An infinite GaS-type layer of AlTe, with a cell of 7.6 bohr and model ions

The sheet has two axes of 7.6 bohr at 120°, and each cell holds Al at ±(0, 0, 2.55) and Te at (1/3, 2/3, 4.9), (1/3, 2/3, −4.9), given as two fractions of those axes and a height z in bohr. The atoms are clamped model ions, with Z = 3, r_c = 1.15 for Al, and Z = 6, r_c = 1 for Te. They repel as point charges, and attract an electron by −Z[erf(2r/r_c + 2) + erf(2r/r_c − 2)]/2r. Electrons, N = 18 per cell, move in all of three-dimensional space with kinetic energy p²/2 and repulsion 1/r (atomic units). Bound the ground-state energy per cell, e, in the limit of large periodic supercells.

Bounds are rounded outwards (lower ones down, upper ones up). Gaps and percentages come from the printed numbers.

From below. Replace the repulsion by erf(r/s)/r with s = 1.8, which is smaller and has a positive Fourier transform. Its energy then lies above its tangent at any reference charge (Onsager). Neutralize each ion by Gaussian clouds ∝ exp(−r²/w²), with the charges Al 1.6 (w = 2.4) + 1.4 (w = 2.8); Te 6 (w = 1.9). The electrons become independent, and a cloud of charge q adds q erf(r/√(w² + s²))/r to its ion's potential, which makes it short-ranged:

r | 0.5 | 1 | 2 | 3 | 5
Al | 0.74 | −0.027 | −0.53 | −0.18 | −0.015
Te | 1.6 | −0.53 | −0.83 | −0.21 | −0.0083

The constants per cell are −N/(s√π) = −5.642 for the electrons' self-energy, −15.052 for the clouds', and 1.472 from the leftover repulsions Σqq′ erfc(d/√(w² + w′² + s²))/d between sites at distance d. They come from these pairs, at unrounded d:

pair | d | number per cell | energy
Al–Te | 4.978 | 6 | 1.220
Al–Al | 5.100 | 1 | 0.137
Al–Al | 7.600 | 6 | 0.062
Te–Te | 7.600 | 6 | 0.025
Al–Te | 8.646 | 6 | 0.012
others | – | – | 0.016

Neumann walls can only lower the levels, so cut space at a centred slab of thickness 21. Outside it the potential exceeds −0.0029, so nothing there lies below the Fermi level, −0.134. Each screened ion's potential is negative from the walls on, so adding its mirror images lowers the potential inside and makes it periodic. Those bands are certified with 2007 cosine and plane waves, where a Schur complement for the others costs 0.0081, and on 100 k-points, where concavity in k costs 0.027. With both allowances they sum to at least −5.537, and the occupied ones, with all but the farthest waves' part of that complement, are:

band | parity | near k = 0 | sampled range | electrons | energy
1 | even in z | −0.574 | −0.574 to −0.537 | 2 | −1.101
2 | odd in z | −0.571 | −0.571 to −0.536 | 2 | −1.097
3 | even in z | −0.296 | −0.344 to −0.294 | 2 | −0.641
4 | odd in z | −0.241 | −0.330 to −0.241 | 2 | −0.597
5 | even in z | −0.190 | −0.272 to −0.190 | 2 | −0.483
6 | odd in z | −0.188 | −0.267 to −0.188 | 2 | −0.459
7 | even in z | −0.190 | −0.235 to −0.190 | 2 | −0.433
8 | odd in z | −0.188 | −0.213 to −0.188 | 2 | −0.405
9 | even in z | −0.142 | −0.161 to −0.134 | 2 | −0.292
The energies total −5.508. Concavity, the farthest waves and rounding take off another 0.029.

From above. Take Bloch orbitals that vanish on the walls (1916 waves, periodic parts frozen around each of 36 k-points). Confining the electric field to the slab can only raise its energy (Thomson), which bounds the electrostatics by an Ewald sum over mirror images, whose cores only repel. The freezing damps exchange at separation r by no more than a factor 1 − (r/21)², and what lies beyond is negative and dropped.

trial state | kinetic | ions and Hartree ≤ | exchange ≤ | e ≤ | time
unpolarized | 6.493 | −22.211 | −4.595 | −20.31 | 62 s

The lower bound depends on the clouds as follows, each with its own s. The sums list the three constants in the order above, and gaps are relative to the trial state's exchange energy.

clouds | s | constants + bands | e ≥ | gap to −20.31, over 4.595 | time
points (w = 0) | 2.6 | −3.906 − 19.530 + 0.158 − 4.112 | −27.39 | 154% | 8 s
Al 3 (w = 2.6); Te 6 (w = 1.9) | 1.8 | −5.642 − 15.041 + 1.475 − 5.550 | −24.76 | 97% | 10 s
Al 1.6 (w = 2.4) + 1.4 (w = 2.8); Te 6 (w = 1.9) | 1.8 | −5.642 − 15.052 + 1.472 − 5.537 | −24.76 | 97% | 10 s

At fixed clouds, s trades two losses, measured here in the best trial state: the dropped repulsion erfc(r/s)/r, mirror images included, and the energy of the density's fluctuations about its mean.

s | dropped repulsion | fluctuations | constants + bands | e ≥
0.81 | 0.404 | 8.29 | −12.538 − 17.188 + 0.881 − 1.166 | −30.02
1.3 | 1.05 | 3.98 | −7.812 − 16.227 + 1.104 − 2.606 | −25.55
1.8 | 2.03 | 2.24 | −5.642 − 15.052 + 1.472 − 5.537 | −24.76
2.2 | 3.02 | 1.53 | −4.616 − 14.077 + 1.893 − 8.397 | −25.20
2.7 | 4.48 | 1.02 | −3.761 − 12.898 + 2.602 − 12.368 | −26.43

The walls can also be moved in. The spreads are the electrons' uncertified rms z.

slab | potential outside ≥ | e ≥ (Neumann) | spread | e ≤ (Dirichlet) | spread
17 | −0.091 | −24.86 | 4.62 | −20.18 | 4.48
19 | −0.018 | −24.78 | 4.56 | −20.29 | 4.52
21 | −0.0029 | −24.76 | 4.55 | −20.31 | 4.54

So −24.76 ≤ e ≤ −20.31, a gap of 0.247 per electron. Per cell it is 97% of the trial exchange energy and 22% of the upper bound's size. Narrowing the slab to 17 costs 0.10 below and 0.13 above. At s = 1.8 the two losses make up 45.6% and 50.3% of the gap, and the band sum's allowances 0.8%, which leaves 3.3% for the rest.